The saturation field of the spin-½ XXZ sawtooth chain

Each cell n ∈ ℤ has spins aₙ and bₙ of length ½ (ħ = 1), and

H = H₀ − h Sᶻ_total, with H₀ = Σₙ [aˣₙbˣₙ + aʸₙbʸₙ + bˣₙaˣₙ₊₁ + bʸₙaʸₙ₊₁ + 2 (aᶻₙbᶻₙ + bᶻₙaᶻₙ₊₁ + aᶻₙaᶻₙ₊₁) + aˣₙaˣₙ₊₁ + aʸₙaʸₙ₊₁].

Bracket h_sat, the least h at which the polarized state is a ground state.

Upper bounds are rounded up, after adding a tiny safety margin.

The polarized state has ⟨H₀⟩ = 1.5 per cell. A magnon (one spin lowered by a step) of momentum k costs an eigenvalue of h + T, where the Hermitian matrix T has

T_aa = −4 + cos k, T_bb = −2, T_ab = 0.5 (1 + e^(−ik)).

With u = cos k, det(h + T) = h² + uh − 6h − 2.5u + 7.5. This is h² − 5h + 5 at k = 0 and (h − 5)(h − 2) at k = π. Over all k, the largest root in h occurs at k = π. Below it a magnon lowers the energy, so h_sat ≥ h₁ = 5, where det(h + T) = 2.5(u + 1).

For each spin let ν = ½ − Sᶻ and β = S⁺. Then, summing the quadratic form over sites, H = const + β†(h + T)β + V, with

V = Σₙ 2 [ν(aₙ)ν(bₙ) + ν(bₙ)ν(aₙ₊₁) + ν(aₙ)ν(aₙ₊₁)].

At h = 5, with |A|² = A†A, β†(h + T)β = Σₙ [(1/12) |a⁺ₙ + 6b⁺ₙ + a⁺ₙ₊₁|² + (5/12) |a⁺ₙ + a⁺ₙ₊₁|²]. Every part is nonnegative at h₁, so h_sat = h₁ exactly.

For comparison, H is the sum of the translates of

K = aˣ₁bˣ₁ + aʸ₁bʸ₁ + bˣ₁aˣ₂ + bʸ₁aʸ₂ + 2 (aᶻ₁bᶻ₁ + bᶻ₁aᶻ₂ + aᶻ₁aᶻ₂) + aˣ₁aˣ₂ + aʸ₁aʸ₂ − h[(1/2) (aᶻ₁ + aᶻ₂) + bᶻ₁],

whose polarized state lies below all its states with 1, 2 and 3 magnons beyond h ≈ 5.00000, 2.264 and 0.000, so h_sat ≤ 5.00001.

With coupling g on aᶻₙbᶻₙ + bᶻₙaᶻₙ₊₁ + aᶻₙaᶻₙ₊₁, the cluster b₁…b₃ confirms each h₁ as h_sat to 0.00001:

g | h₁ | reached at
0.5 | 2 | k = π
1 | 3 | k = π
3 | 7 | k = π
4 | 9 | k = π
6 | 13 | k = π